XY network of six spins with a mode that stretches one bond and shortens another

With Pauli matrices X, Y, Z, and no cut-off on the quanta, whose energy is the unit,
H = h + a†a + gV(a + a†), g = 0.5,
h = 0.5(Z₁ + Z₂ + Z₃ + Z₄ + Z₅ + Z₆) + X₁X₂ + Y₁Y₂ + X₂X₃ + Y₂Y₃ + X₂X₄ + Y₂Y₄ + X₂X₆ + Y₂Y₆ + X₃X₄ + Y₃Y₄ + X₃X₅ + Y₃Y₅ + X₄X₅ + Y₄Y₅,
V = −X₁X₂ − Y₁Y₂ + X₂X₄ + Y₂Y₄.
Enclose the lowest energy E.

Bounds are rounded outwards (lower ones down, upper ones up). Gaps come from the printed numbers.

h has the lowest level −7.128. With |A|² = A†A, dropping |a + gV|² leaves h − 0.25V² ≥ −8.169, where
V² = 4 − 2(Z₁Z₂ + X₁X₄ + Y₁Y₄ + Z₂Z₄).
The bound ignores the commutators
C = [h, V] = 2i(X₁Z₂Y₃ − Y₁Z₂X₃ + X₁Z₂Y₆ − Y₁Z₂X₆ − X₂Y₃Z₄ + Y₂X₃Z₄ + Z₂X₃Y₄ − Z₂Y₃X₄ − X₂Z₄Y₅ + Y₂Z₄X₅ − Z₂X₄Y₆ + Z₂Y₄X₆) + 4i(X₁Z₂Y₄ − Y₁Z₂X₄),
D = [V, C] = −8(X₁X₂ + Y₁Y₂ + X₂X₃ + Y₂Y₃ + X₂X₄ + Y₂Y₄ + X₂X₆ + Y₂Y₆) − 4(X₃X₄ + Y₃Y₄ + X₄X₅ + Y₄Y₅) − 4(X₁X₂Y₃Y₄ + X₁Y₂X₃Y₄ − X₁Z₂X₃Z₄ + Y₁X₂Y₃X₄ + Y₁Y₂X₃X₄ − Y₁Z₂Y₃Z₄ − X₁Z₂Z₄X₅ − Y₁Z₂Z₄Y₅ + X₁X₂Y₄Y₆ + X₁Y₂Y₄X₆ + Y₁X₂X₄Y₆ + Y₁Y₂X₄X₆) + 8(X₁Y₂Y₃X₄ + Y₁X₂X₃Y₄ + X₁Y₂X₄Y₆ + Y₁X₂Y₄X₆),
C†C = 80 + 16(X₁X₃ + Y₁Y₃ − X₁X₄ − Y₁Y₄ + X₁X₆ + Y₁Y₆ + X₃X₄ + Y₃Y₄ + X₃X₆ + Y₃Y₆ + X₄X₆ + Y₄Y₆) − 8(Z₁Z₃ + Z₁Z₆ + Z₂Z₃ − X₂X₄ − Y₂Y₄ + Z₂Z₅ + Z₃Z₄ − X₃X₅ − Y₃Y₅ + Z₄Z₆) − 32Z₁Z₄ + 16(X₁X₂X₃X₄ + X₁Y₂Y₃X₄ + Y₁X₂X₃Y₄ + Y₁Y₂Y₃Y₄ + X₁X₂X₄X₅ + X₁Y₂X₄Y₅ + Y₁X₂Y₄X₅ + Y₁Y₂Y₄Y₅ − X₁Y₃X₄Y₆ − Y₁X₃Y₄X₆) − 8(X₁X₂Z₃Z₄ + Y₁Y₂Z₃Z₄ − X₁X₃Y₄Y₆ − X₁Y₃Y₄X₆ − Y₁X₃X₄Y₆ − Y₁Y₃X₄X₆ − X₂X₃X₄X₅ − X₂Y₃Y₄X₅ − Y₂X₃X₄Y₅ − Y₂Y₃Y₄Y₅ − X₂X₃X₄X₆ − X₂X₃Y₄Y₆ − Y₂Y₃X₄X₆ − Y₂Y₃Y₄Y₆ − X₂X₄X₅X₆ − X₂Y₄X₅Y₆ − Y₂X₄Y₅X₆ − Y₂Y₄Y₅Y₆).

Eigenstates have ⟨[H, Va]⟩ = ⟨(C − V)a − gV²⟩ = 0. Adding cg times this and its adjoint turns the square into |a + g(1 − c)V − gcC|², and leaves h − g²[(1 + c²)V² − c(1 − c)D + c²C†C]. Its lowest level, a lower bound on E for any c, is at least −7.783 at c = 0.05, −7.584 at 0.1, −7.567 at 0.15, −7.915 at 0.2 and −8.817 at 0.25 (near the best of eleven values tried, 20 ms in all). For c = 0.15 the operator is
h − 0.255625V² + 0.031875D − 0.005625C†C.

The adiabatic bound works with the coordinate q = (a + a†)/2 instead. The zero-point energy of an oscillator of frequency κ gives a†a ≥ (1 − κ²)q² − (1 − κ)/2, and what is left can be minimized at each q. The lowest level of h + qV is concave in q, so it lies above its chords, and its slope is at most 2.9 in size. At q = −1.75, −1.5, …, 1.75 it is at least −9.717, −9.088, −8.472, −7.899, −7.576, −7.338, −7.187, −7.129, −7.169, −7.317, −7.573, −7.931, −8.374, −8.88, −9.432. With κ = 0.35 the worst piece is −7.129 + 0.232q + 0.8775q² − 0.325, at q ≈ −0.132, so E ≥ −7.470. A finer and wider grid gives −7.459 at κ = 0.35, and a coherent state at q = −0.0625 gives E ≤ −7.130.

Ritz gives −7.288 with 1 quantum, −7.326 with 2, −7.3436 with 4 and −7.3449993 with 8. From below, E ≥ x if every 64×64 pivot Fₙ = h + n − x − (n + 1)g²VFₙ₊₁⁻¹V is positive, where a completed square shows Fₙ ≥ n/2 for large n. With that and Ritz at 22 quanta, E is in [−7.3450013, −7.3450012] (0.2 s). Relative to the shift from h's level (≈ 0.217) the gaps are 380% (square), 102% (commutator) and 53% (adiabatic).

uncertified means | h | V² | D | C†C
lowest level at c = 0 | −6.98 | 4.76 | 39.14 | 102.96
at c = 0.15 | −7.01 | 4.46 | 37.06 | 106.82
Ritz state, with ⟨a†a⟩ ≈ 0.15 | −6.86 | 4.17 | 34.69 | 107.67

As g varies, with the lower bounds on the left:
g | square | commutator (c) | adiabatic (κ) | E | coherent state
0.125 | −7.185 | −7.151 (0.1) | −7.147 (0.97) | [−7.139, −7.138] | −7.128
0.25 | −7.360 | −7.221 (0.1) | −7.192 (0.88) | [−7.171, −7.170] | −7.128
0.375 | −7.676 | −7.351 (0.15) | −7.282 (0.7) | [−7.232, −7.231] | −7.128
0.5 | −8.169 | −7.567 (0.15) | −7.459 (0.35) | [−7.346, −7.345] | −7.130
0.75 | −9.885 | −9.180 (0.05) | −9.464 (0.05) | [−8.997, −8.996] | −8.978
1 | −12.966 | −12.340 (0.03) | −12.707 (0.05) | [−12.223, −12.222] | −12.212